Quantum bond vibrations in a C₁₈H₁₂ skeleton with one five-membered ring, two six-membered rings and one seven-membered ring

In a Su–Schrieffer–Heeger model without Coulomb terms, 18 π electrons in all, each of spin ½, move on 18 carbon atoms, bonded along 1–2–3–4–5–6–7–8–9–1, 3–8, 5–13–12–11–10–6, 11–18–17–16–15–14–12. The one-electron matrix h has −t on each of the 21 bonds, and each t is the coordinate of its own untruncated oscillator, with the potential (t − 1)²/κ and the quantum ω. In units of an unstrained bond's hopping, κ = 0.5 and ω = 0.2. Enclose the ground energy E, counted from the free oscillators' zero-point energy.

Bounds are rounded outwards (lower ones down, upper ones up), and both terms of a bond's energy are rounded so as to lower it. The tables' gaps come from the printed numbers.

At t = 1, det(x + h) = (x⁸ + 3x⁷ − 4x⁶ − 14x⁵ + 6x⁴ + 19x³ − 5x² − 6x + 1)(x¹⁰ − 3x⁹ − 8x⁸ + 26x⁷ + 22x⁶ − 77x⁵ − 25x⁴ + 88x³ + 13x² − 30x − 4). The occupied Hückel levels are −2.471, −2.196, −1.784, −1.490, −1.363, −1.218, −0.821, −0.738, −0.159, which before rounding give −24.477. A Lewis structure that doubles 1–9, 2–3, 4–5, 6–10, 7–8, 11–18, 12–13, 14–15, 16–17, at t = 1.5, gives E ≤ −9·2.5 = −22.5.

At any geometry the electrons' energy is at least −tr|X|, with X = h − μ, and tr|X| ≤ tr(A + XA⁻¹X)/2 for every matrix A > 0. That is quadratic in the t's, so H lies above a set of softened harmonic oscillators. For μ = 0 and a diagonal A, each atom adds −A/2. A bond gains −ct², with c the mean of 1/A on its two atoms, and its ground energy is −c/(1 − κc) + (ω/2)(√(1 − κc) − 1).
A = 2, as in McClelland's bound, gives E ≥ −18·1 − 21(0.6667 + 0.0134) = −32.2821. Better, take A = 1.9 on the twelve atoms with two bonds and 2.3 on the six atoms with three bonds:
six bonds of type 2–2: c = 10/19, 1 − κc = 14/19, energy −0.7143 − 0.0142
twelve bonds of type 2–3: c = 210/437, 1 − κc = 332/437, energy −0.6326 − 0.0129
three bonds of type 3–3: c = 10/23, 1 − κc = 18/23, energy −0.5556 − 0.0116
So E ≥ −(12·1.9 + 6·2.3)/2 − 6·0.7285 − 12·0.6455 − 3·0.5672 = −32.1186.

From above, relaxing the bonds to t = 1 + κp, with p the bond order, moves the levels to −3.16, −2.82, −2.31, −1.97, −1.75, −1.61, −1.04, −0.99, −0.22, at an elastic cost of 3.630. From the unrounded levels, that determinant gives E ≤ −28.101, and mixing in states with one phonon and one electron–hole pair gives E ≤ −28.213 (40 ms). The unrounded levels' HOMO–LUMO gap goes from 0.291 to 0.390. The tables give upper minus lower bound relative to the upper bound's gain over Hückel, here 3.736. The choice A = |X|, with μ at the Fermi level, makes the inequality exact at one geometry. At the relaxed one its diagonal is 1.75, 1.58, 2.02, 1.59, 2.04, 2.04, 1.59, 2.02, 1.58, 1.59, 2.02, 2.02, 1.59, 1.60, 1.73, 1.63, 1.73, 1.60. The first two rows are worked above, and each later bound is a separate certificate with a full matrix A.
A | E ≥ | gap
a number | −32.2821 | 109%
by number of bonds | −32.1186 | 105%
|X| with every t ≈ 1.29 | −28.885 | 18%
|X| at the relaxed geometry | −28.814 | 16%
optimized (50 ms) | −28.671 | 12%

At the relaxed geometry the comparison potential touches the true one and is convex, so for classical nuclei that geometry is the global minimum (to 10⁻⁶ in energy). The optimized A leaves frequencies of 0.61 to 0.88 times ω. Against the determinant it loses 0.570, 12% of that in the potential's minimum and 88% in zero-point energy, while the phonon admixture gains 0.112. Uncertified:
bonds | Hückel p | relaxed t | mean t in the lower bound
1–2, 1–9 | 0.66 | 1.33 | 1.33
2–3, 8–9 | 0.56 | 1.28 | 1.27
3–4, 7–8 | 0.61 | 1.31 | 1.31
3–8, 11–12 | 0.43 | 1.21 | 1.21
4–5, 6–7 | 0.59 | 1.30 | 1.29
5–6 | 0.44 | 1.21 | 1.22
5–13, 6–10 | 0.58 | 1.29 | 1.28
10–11, 12–13 | 0.62 | 1.32 | 1.31
11–18, 12–14 | 0.54 | 1.27 | 1.26
14–15, 17–18 | 0.67 | 1.34 | 1.34
15–16, 16–17 | 0.63 | 1.31 | 1.30

one change | range of relaxed t | E ≥, relaxed A | E ≥, optimized A | E ≤ | gap
ω = 0.03 | as above | −28.209 | −28.202 | −28.120 | 2.3%
ω = 0.3 | as above | −29.169 | −28.915 | −28.259 | 17%
ω = 0.5 | as above | −29.880 | −29.365 | −28.339 | 27%
ω = 1 | as above | −31.659 | −30.380 | −28.496 | 47%
κ = 0.1 | 1.04 to 1.07 | −25.345 | −25.338 | −25.228 | 15%
κ = 0.2 | 1.09 to 1.14 | −26.209 | −26.183 | −25.977 | 14%
κ = 0.3 | 1.13 to 1.20 | −27.072 | −27.019 | −26.724 | 13%
κ = 1.2 | 1.47 to 1.83 | unstable | −34.368 | −33.394 | 11%
κ = 1.5 | 1.53 to 2.27 | unstable | −36.810 | −35.624 | 11%